Six quantum particles joined as a network of 11 bonds: bounds from springs

Six distinguishable particles of mass 1, except that numbers 2 and 4 have mass 10, move in the three-dimensional continuum at zero total momentum. They are bonded along 12, 14, 15, 16, 23, 24, 25, 34, 35, 45, 56, and H = Σpᵢ²/2mᵢ + Σ_bonds v(r), with ħ = 1. Bound the ground-state energy E for v = −1/√r and v = r⁴.

Bounds are rounded outwards (lower ones down, upper ones up), and the constants in their formulas in the safe direction. Percentages come from the printed numbers.

If the kinetic energy is at least Σap², with each p conjugate to its bond, then E is at least the sum of the lowest levels e(a) of ap² + v. The naive split divides each particle's 1/2m equally among its bonds. Any springs kr²/2 on the bonds give a split that wastes nothing: if their ground state has ⟨r²⟩ = (3/2)D on a bond, then a = kD²/2 and p = Σₗ⟨rₗ·r⟩pₗ/⟨r²⟩ (optimized Hall–Post). In the tables D, a and e are rounded down in turn, and sums count each bond of a row. For k = 1 the normal modes' z = ω² solve (2z − 1)(10z⁴ − 143z³ + 706z² − 1393z + 888) = 0, and are 0.500, 1.23, 2.82, 4.32, 5.93, so Σω = ΣD ≈ 8.009.
bonds | naive a | D | a
12, 14 | 1/8 + 1/80 = 11/80 | 0.64083 | 0.20533
15 | 1/8 + 1/10 = 9/40 | 0.86443 | 0.37361
16 | 1/8 + 1/4 = 3/8 | 1.05651 | 0.55810
23, 34 | 1/80 + 1/6 = 43/240 | 0.68524 | 0.23477
24 | 1/80 + 1/80 = 1/40 | 0.28284 | 0.03999
25, 45 | 1/80 + 1/10 = 9/80 | 0.58851 | 0.17317
35 | 1/6 + 1/10 = 4/15 | 0.93730 | 0.43926
56 | 1/10 + 1/4 = 7/20 | 1.03862 | 0.53936

For v = −1/√r, scaling gives e(a) ≥ −0.438042/a^(1/3). The best springs obey k ∝ 1/D^(5/4), solved by iteration (0.07 s) and rounded.
bond | naive e | e at k = 1 | tuned k | D | a | e
12 (×2) | −0.8487 | −0.7426 | 0.18 | 1.5827 | 0.2254 | −0.7198
15 | −0.7203 | −0.6082 | 0.1 | 2.4447 | 0.2988 | −0.6553
16 | −0.6075 | −0.5321 | 0.054 | 4.1105 | 0.4561 | −0.5691
23 (×2) | −0.7771 | −0.7101 | 0.16 | 1.7151 | 0.2353 | −0.7096
24 | −1.4981 | −1.2810 | 1 | 0.3968 | 0.0787 | −1.0222
25 (×2) | −0.9074 | −0.7859 | 0.2 | 1.4304 | 0.2046 | −0.7434
35 | −0.6806 | −0.5763 | 0.096 | 2.5902 | 0.3220 | −0.6391
56 | −0.6216 | −0.5382 | 0.055 | 4.0330 | 0.4472 | −0.5729
Summing over bonds gives E ≥ −9.1945 (naive), −8.0130 (k = 1) and −7.8042 (tuned k). Parabolas α + 0.891 kr²/2 that touch v lie above it, so envelope theory gives Σα + (3/2)Σω ≤ −10.7051 + 4.5370 × √0.891, and E ≤ −6.4224. A Gaussian with variances sD has ⟨H⟩ ≤ 1.1343/s − 8.2696/s^(1/4), so E ≤ −7.5760 at s = 0.449. Write it as exp(−ρ²/4s). Any function of this hyperradius ρ sees at most −0.30248∇² − 15.927/√ρ in 15 dimensions, the operator that reproduces those terms, so E ≤ −7.6253. A sum of 50 Gaussians reaches −7.7135 (13 s).
Thus −7.8042 ≤ E ≤ −7.7135. Relative to the best upper bound, the three splits fall short by 19%, 3.9% and 1.2%, and the envelope misses by 17%. Tuning the springs closes 70% of the gap left at k = 1.

For v = r⁴, scaling gives e(a) ≥ 3.79967 a^(2/3). The best springs obey k ∝ D, solved by iteration (0.05 s) and rounded.
bond | naive e | e at k = 1 | tuned k | D | a | e
12 (×2) | 1.012 | 1.3224 | 0.69 | 0.75185 | 0.19502 | 1.2778
15 | 1.405 | 1.9710 | 0.88 | 0.95261 | 0.39928 | 2.0603
16 | 1.975 | 2.5756 | 1 | 1.08576 | 0.58943 | 2.6711
23 (×2) | 1.207 | 1.4460 | 0.73 | 0.79323 | 0.22966 | 1.4249
24 | 0.324 | 0.4443 | 0.35 | 0.38069 | 0.02536 | 0.3279
25 (×2) | 0.885 | 1.1804 | 0.64 | 0.69351 | 0.15390 | 1.0912
35 | 1.574 | 2.1956 | 0.95 | 1.02999 | 0.50391 | 2.4061
56 | 1.887 | 2.5176 | 0.99 | 1.06921 | 0.56588 | 2.5995
Summing over bonds gives E ≥ 13.373 (naive), 17.6017 (k = 1) and 17.6527 (tuned k). Parabolas α + 3.49 kr²/2 that touch v lie below it, so envelope theory gives Σα + (3/2)Σω ≥ −5.038 + 10.766 × √3.49, and E ≥ 15.074. A Gaussian with variances sD has ⟨H⟩ ≤ 2.6917/s + 116.80 s², so E ≤ 17.876 at s = 0.226. Functions of its hyperradius see at most −0.71779∇² + 0.45804 ρ⁴ in 15 dimensions, so E ≤ 17.807. A sum of 50 Gaussians reaches 17.736 (2.1 s).
Thus 17.6527 ≤ E ≤ 17.736. Relative to the best upper bound, the three splits fall short by 25%, 0.76% and 0.47%, and the envelope misses by 15%. Tuning the springs closes 38% of the gap left at k = 1.